Charge transfer with three strictly correlated electrons on 7 sites of a triangular lattice

A finite lattice model has three electrons, at most two per site. Along two unit vectors at 60°, the sites are A (0,0), B (1,0), C (0,1), D (5,0), E (3,1), F (4,1), G (5,1):

  A B       D
   C     E F G

The Coulomb pair energy 36/r is rounded to w = 36, 21, 18, 14, 12, 10, 9, 8, 7, 6 at squared distances r² = 1, 3, 4, 7, 9, 13, 16, 21, 25, 31. A pair on one site has w = 110. For 0 ≤ x ≤ 0.7 the mean occupations are ρ = A 0.4, B x, C 0.8 − x, D 0.7 − x, E x, F 0.8 − x, G 0.3 + x. A plan is a mixture of configurations (lists of occupied sites) with these means, and V(x) is the least mean repulsion of any plan.

The pair energies are
    A   B   C   D   E   F   G
A 110  36  36   7  10   8   6
B     110  36   9  14  10   8
C         110   8  12   9   7
D             110  21  36  36
E                 110  36  18
F                     110  36
G                         110

Lower bounds. For a potential u on the sites, let c be the least of repulsion minus summed u over the 77 configurations. Averaging over a plan gives V(x) ≥ c + Σ u_i ρ_i(x), a line of slope u_B + u_E + u_G − u_C − u_D − u_F. Each u below is optimal at the stated x, and a configuration that attains c is in brackets.
1. At x = 0, u = (13, 15, 15, 14, 0, 16, 13) has c = 49 − 41 = 8 (ACG) and Σuρ = 43.7 − 17x, so V ≥ 51.7 − 17x.
2. At x = 0.7, u = (10, 16, 11, 11, 0, 14, 10) has c = 54 − 40 = 14 (ABF) and Σuρ = 34.7 − 10x, so V ≥ 48.7 − 10x.
3. Lines 1 and 2 cross at x ≈ 0.43, where u = (9, 14, 12, 12, 0, 15, 11) has c = 34 − 20 = 14 (AEG) and Σuρ = 36.9 − 14x, so V ≥ 50.9 − 14x.
4. Lines 1 and 3 cross at x ≈ 0.27, where u = (11, 15, 13, 13, 0, 16, 12) has c = 51 − 40 = 11 (ADF) and Σuρ = 40.3 − 15x, so V ≥ 51.3 − 15x.
5. Lines 2 and 3 cross at x = 0.55, where u = (8, 14, 11, 11, 0, 14, 10) has c = 34 − 18 = 16 (AEG) and Σuρ = 33.9 − 12x, so V ≥ 49.9 − 12x.

Upper bounds. At both ends, and wherever the highest line changes, a plan attains it:
x = 0: 0.5 CDF + 0.2 ACG + 0.2 ADF + 0.1 CFG costs 0.5·53 + 0.2·49 + 0.2·51 + 0.1·52 = 51.7.
Lines 1 and 4, x = 0.4/2 = 0.2: 0.3 CDF + 0.2 ADF + 0.2 AEG + 0.2 BCG + 0.1 CFG costs 0.3·53 + 0.2·51 + 0.2·34 + 0.2·51 + 0.1·52 = 48.3.
Lines 4 and 3, x = 0.4: 0.4 AEG + 0.2 BCG + 0.2 BDF + 0.1 CDF + 0.1 CFG costs 0.4·34 + 0.2·51 + 0.2·55 + 0.1·53 + 0.1·52 = 45.3.
Lines 3 and 5, x = 1/2 = 0.5: 0.4 AEG + 0.2 BCG + 0.2 BDF + 0.1 BFG + 0.1 CEG costs 0.4·34 + 0.2·51 + 0.2·55 + 0.1·54 + 0.1·37 = 43.9.
Lines 5 and 2, x = 1.2/2 = 0.6: 0.4 AEG + 0.2 BCG + 0.2 BEG + 0.1 BDF + 0.1 BFG costs 0.4·34 + 0.2·51 + 0.2·40 + 0.1·55 + 0.1·54 = 42.7.
x = 0.7: 0.4 BEG + 0.3 AEG + 0.1 ABG + 0.1 BCG + 0.1 BFG costs 0.4·40 + 0.3·34 + 0.1·50 + 0.1·51 + 0.1·54 = 41.7.
Mixing neighbouring plans attains it in between, so V is exact throughout. Its greatest sag below its end-to-end chord is 0.69, and relative to that the largest gap was 70% with 2 lines, 19% with 3 and 14% with 4.

At a kink two potentials are optimal, so their difference stops a combination of counts n from fluctuating:
x | slope | in every optimal plan
0.2 | −17 → −15 | 2n(AC) + n(DG) = 3
0.4 | −15 → −14 | n(E) − n(A) = 0
0.5 | −14 → −12 | n(BE) = 1
0.6 | −12 → −10 | n(AB) = 1
For any bias b between −17 and −15, V(x) − bx is least at x = 0.2.